Bounds on the spread of a π₂ hole in benzofuran

Benzofuran, C₈H₆O, has the SMILES c1ccc2occc2c1, whose order numbers its heavy atoms. It is held planar, with these (y, z) in Å: C1 (0.54, −1.97), C2 (−0.87, −1.93), C3 (−1.55, −0.72), C4 (−0.77, 0.44), O5 (−1.24, 1.72), C6 (−0.13, 2.53), C7 (1.02, 1.82), C8 (0.64, 0.43), C9 (1.30, −0.81). Hydrogens lie on the outer bisectors, with C–H = 1.09 Å. Ĥ is the Coulomb Hamiltonian of 8 of its 10 valence π electrons (54 electrons in all are frozen) in 8 orbitals: π₂² π₃² π₄² π₅² of Hartree–Fock (RHF) in 6-31G, and the 4 virtual π combinations closest to the STO-3G space. Its rounded integrals define a finite-basis problem, not the continuum one. Energies are in eV, with totals counted from E(RHF) = −381.130 Eh. The Fock levels are π₂ −13.39, π₃ −11.17 (34% on C7), π₄ −8.89 (30% on C1), π₅ −8.30 (22% each on C2 and C6), π₆ 5.20 (23% on C6), π₇ 6.36, π₈ 8.52 (33% on C7) and π₉ 12.59 (21% on C8). Percentages are uncertified weights of orbitals on atoms and, below, of vectors in excitations i → a of the RHF determinant (only the largest are listed).

ψ is the lowest of 1764 ¹A′ states (in Cs). An electron is suddenly removed from π₂. Bound the probability F(t) that the ion is left less than t above ψ, from k Lanczos steps on the normalized hole state. Their diagonal and off-diagonal elements a_k and b_k are fixed by its first 2k energy moments (ψ comes from an untimed, verified diagonalization). Bounds are rounded outwards. Widths are taken from the printed bounds; other table entries, intermediate steps and diagnostics use unrounded values.

The π₂ spin orbital has occupation 0.9840, and its hole spreads over 2352 ²A″ states with mean a₁ = 13.710, against Koopmans' 13.39. The variance, b₁² = 2.874², is 16% π₄ π₅ → π₆, 9.9% π₄² → π₇ and 7.9% π₄ π₅ → π₇. By Cantelli, F(10) ≤ 2.874²/(2.874² + 3.710²) ≈ 0.376 and F(22) ≥ 8.290²/(2.874² + 8.290²) ≈ 0.892.

With a₂ = 20.270 and b₂ = 6.236, the orthonormal polynomials at t = 16 are p₁ = 2.290/2.874 = 0.7968 and p₂ = (−4.270×0.7968 − 2.874)/6.236 = −1.0065. So a line at 16 can hold at most 1/(1 + 0.7968² + 1.0065²) ≈ 0.378. It does so when the Lanczos matrix is extended to 3×3 with the diagonal element 16 − 6.236×0.7968/(−1.0065) ≈ 20.9, which gives the rounded weights 0.6001 at 11.8, 0.3777 at 16 and 0.0223 at 27.1. By the Chebyshev–Markov–Stieltjes inequalities, its weight below t, without and with that line, encloses the true one: F(16) is in [0.599, 0.978]. No gap is needed.

The chain goes on with (a, b) = (29.5, 7.2), (36.3, 11.9), …, and 32 steps take 180 ms. The table bounds F(t), and its last row the most that any cell of a fine partition of the energy axis can hold:
t | k = 1 | k = 2 | k = 4 | k = 8 | k = 16 | k = 32
10 | [0, 0.376] | [0, 0.185] | [0, 0.017] | [0, 0.002] | [0, 0.001] | [0, 0.001]
12 | [0, 0.739] | [0, 0.685] | [0, 0.594] | [0, 0.413] | [0, 0.275] | [0.004, 0.007]
13 | [0, 0.943] | [0.006, 0.924] | [0.424, 0.799] | [0.648, 0.760] | [0.700, 0.749] | [0.739, 0.740]
14 | [0.009, 1] | [0.201, 0.956] | [0.640, 0.815] | [0.709, 0.773] | [0.729, 0.756] | [0.739, 0.741]
15 | [0.167, 1] | [0.443, 0.969] | [0.696, 0.840] | [0.723, 0.798] | [0.735, 0.770] | [0.739, 0.749]
16 | [0.388, 1] | [0.599, 0.978] | [0.720, 0.883] | [0.731, 0.847] | [0.740, 0.809] | [0.751, 0.788]
18 | [0.690, 1] | [0.756, 0.993] | [0.760, 0.991] | [0.779, 0.985] | [0.809, 0.975] | [0.843, 0.959]
22 | [0.892, 1] | [0.893, 1] | [0.960, 0.997] | [0.969, 0.995] | [0.977, 0.993] | [0.980, 0.992]
any one line | ≤ 1 | ≤ 0.92 | ≤ 0.78 | ≤ 0.75 | ≤ 0.74 | ≤ 0.74

Diagonalization (uncertified) finds the main lines 0.74 at 12.19 (69% π₂ hole), 0.069 at 17.25 (22% π₄ π₅ → π₈), 0.032 at 17.44 (23% π₃ π₅ → π₇) and 0.038 at 18.37 (8.4% π₃ π₅ → π₆). The widest interval left, at t = 18, is 0.37 eV from the line at 18.37. By k = 32, at least 26% of the π₂ hole is provably outside its strongest line.

For each hole, the same bounds on F at a window's two ends bound the weight in it:
hole | occupation | a₁ | b₁ | k | heaviest Ritz line | window | weight in it
π₂ | 0.984 | 13.71 | 2.87 | 32 | 0.735 at 12.19 | 10 to 14 | [0.739, 0.741]
π₃ | 0.974 | 11.69 | 2.67 | 32 | 0.889 at 10.89 | 9 to 13 | [0.901, 0.904]
π₄ | 0.962 | 9.60 | 2.93 | 32 | 0.940 at 8.91 | 7 to 11 | [0.939, 0.940]
π₅ | 0.957 | 9.10 | 2.81 | 32 | 0.945 at 8.46 | 6 to 10 | [0.944, 0.945]